Adding strictly correlated electrons to 5 sites of a square lattice

A finite lattice model has any number of electrons, at most one per site. The sites are A (0,0), B (0,1), C (4,0), D (5,0), E (5,2):

  A       C D
  B
            E

The screened pair energy 100 exp(−r/3)/r is rounded to w = 72, 26, 21, 7, 6, 4, 4, 3 at squared distances r² = 1, 4, 5, 16, 17, 25, 26, 29. For 0 ≤ x ≤ 0.9 the mean occupations are ρ = A 0.9, B 0.8, C x, D 0.1 + x, E 0.6. A plan is a mixture of configurations (lists of occupied sites) with these means, and V(x) is the least mean repulsion of any plan.

The pair energies are
   B C  D  E
A 72 7  4  3
B    6  4  4
C      72 21
D         26

Lower bounds. For a potential u on the sites, let c be the least of repulsion minus summed u over the 32 configurations. Averaging over a plan gives V(x) ≥ c + Σ u_i ρ_i(x), a line of slope u_C + u_D. Each u below is optimal at the stated x, and a configuration that attains c is in brackets.
1. At x = 0, u = (76, 76, 10, 8, 7) has c = 80 − 160 = −80 (ABD) and Σuρ = 134.2 + 18x, so V ≥ 54.2 + 18x.
2. At x = 0.9, u = (86, 86, 106, 106, 54) has c = 219 − 438 = −219 (ABCDE) and Σuρ = 189.2 + 212x, so V ≥ −29.8 + 212x.
3. Lines 1 and 2 cross at x ≈ 0.43, where u = (82, 82, 34, 34, 33) has c = 113 − 231 = −118 (ABCE) and Σuρ = 162.6 + 68x, so V ≥ 44.6 + 68x.
4. Lines 1 and 3 cross at x ≈ 0.19, where u = (77, 76, 28, 25, 24) has c = 80 − 178 = −98 (ABD) and Σuρ = 147 + 53x, so V ≥ 49 + 53x.
5. Lines 2 and 3 cross at x ≈ 0.52, where u = (83, 82, 85, 85, 33) has c = 165 − 335 = −170 (ABCD) and Σuρ = 168.6 + 170x, so V ≥ −1.4 + 170x.
6. Lines 1 and 4 cross at x ≈ 0.15, where u = (77, 76, 11, 8, 7) has c = 80 − 161 = −81 (ABD) and Σuρ = 135.1 + 19x, so V ≥ 54.1 + 19x.
7. Lines 3 and 4 cross at x ≈ 0.29, where u = (76, 76, 28, 26, 25) has c = 80 − 178 = −98 (ABD) and Σuρ = 146.8 + 54x, so V ≥ 48.8 + 54x.
8. Lines 3 and 5 cross at x ≈ 0.45, where u = (82, 82, 84, 84, 33) has c = 113 − 281 = −168 (ABCE) and Σuρ = 167.6 + 168x, so V ≥ −0.4 + 168x.
9. Lines 2 and 5 cross at x ≈ 0.68, where u = (83, 82, 102, 102, 50) has c = 165 − 369 = −204 (ABCD) and Σuρ = 180.5 + 204x, so V ≥ −23.5 + 204x.
10. Lines 2 and 9 cross at x ≈ 0.79, where u = (83, 83, 103, 103, 51) has c = 165 − 372 = −207 (ABCD) and Σuρ = 182 + 206x, so V ≥ −25 + 206x.

Upper bounds. At both ends, and wherever the highest line changes, a plan attains it:
x = 0: 0.4 ABE + 0.3 AB + 0.2 AE + 0.1 BD costs 0.4·79 + 0.3·72 + 0.2·3 + 0.1·4 = 54.2.
Lines 1 and 6, x = 0.1: 0.4 ABE + 0.2 ABD + 0.2 AE + 0.1 AB + 0.1 BC costs 0.4·79 + 0.2·80 + 0.2·3 + 0.1·72 + 0.1·6 = 56.
Lines 6 and 4, x = 5.1/34 = 0.15: 0.45 ABE + 0.25 ABD + 0.15 AE + 0.1 BC + 0.05 AC costs 0.45·79 + 0.25·80 + 0.15·3 + 0.1·6 + 0.05·7 = 56.95.
Lines 4 and 7, x = 0.2: 0.4 ABE + 0.3 ABD + 0.1 ACE + 0.1 AE + 0.1 BC costs 0.4·79 + 0.3·80 + 0.1·31 + 0.1·3 + 0.1·6 = 59.6.
Lines 7 and 3, x = 4.2/14 = 0.3: 0.4 ABD + 0.3 ABE + 0.2 ACE + 0.1 BCE costs 0.4·80 + 0.3·79 + 0.2·31 + 0.1·31 = 65.
Lines 3 and 8, x = 45/100 = 0.45: 0.4 ABD + 0.2 ACE + 0.15 ABCE + 0.15 ABDE + 0.1 BCE costs 0.4·80 + 0.2·31 + 0.15·113 + 0.15·113 + 0.1·31 = 75.2.
Lines 8 and 5, x = 1/2 = 0.5: 0.3 ABD + 0.2 ABCE + 0.2 ABDE + 0.2 ACE + 0.1 BCD costs 0.3·80 + 0.2·113 + 0.2·113 + 0.2·31 + 0.1·82 = 83.6.
Lines 5 and 9, x = 22.1/34 = 0.65: 0.35 ABDE + 0.25 ABCE + 0.2 ACD + 0.1 ABCD + 0.1 BCD costs 0.35·113 + 0.25·113 + 0.2·83 + 0.1·165 + 0.1·82 = 109.1.
Lines 9 and 10, x = 1.5/2 = 0.75: 0.3 ABCD + 0.25 ABDE + 0.2 ACDE + 0.15 ABCE + 0.1 BCD costs 0.3·165 + 0.25·113 + 0.2·133 + 0.15·113 + 0.1·82 = 129.5.
Lines 10 and 2, x = 4.8/6 = 0.8: 0.4 ABCD + 0.2 ABDE + 0.2 ACDE + 0.1 ABCE + 0.1 BCDE costs 0.4·165 + 0.2·113 + 0.2·133 + 0.1·113 + 0.1·133 = 139.8.
x = 0.9: 0.4 ABCD + 0.2 ABCDE + 0.2 ACDE + 0.1 ABDE + 0.1 BCDE costs 0.4·165 + 0.2·219 + 0.2·133 + 0.1·113 + 0.1·133 = 161.
Mixing neighbouring plans attains it in between, so V is exact throughout. Its greatest sag below its end-to-end chord is 32.4, and relative to that the largest gap was 37% with 2 lines, 21% with 3 or 4, 2.7% with 5 to 8 and 0.23% with 9.

At a kink two potentials are optimal, so their difference stops a combination of counts n from fluctuating:
x | slope | in every optimal plan
0.1 | 18 → 19 | n(AC) = 1
0.15 | 19 → 53 | n(CDE) = 1
0.2 | 53 → 54 | n(DE) − n(A) = 0
0.3 | 54 → 68 | 4n(DE) + 3n(ABC) = 10
0.45 | 68 → 168 | n(CD) = 1
0.5 | 168 → 170 | n(ACD) = 2
0.65 | 170 → 204 | n(CDE) = 2
0.75 | 204 → 206 | n(BCDE) = 3
0.8 | 206 → 212 | n(ABCDE) = 4
For any bias b between 68 and 168, V(x) − bx is least at x = 0.45. Of the slope's overall rise of 194, the kinks where the total number is sharp carry 14 at x = 0.3 (three electrons) and 6 at x = 0.8 (four electrons).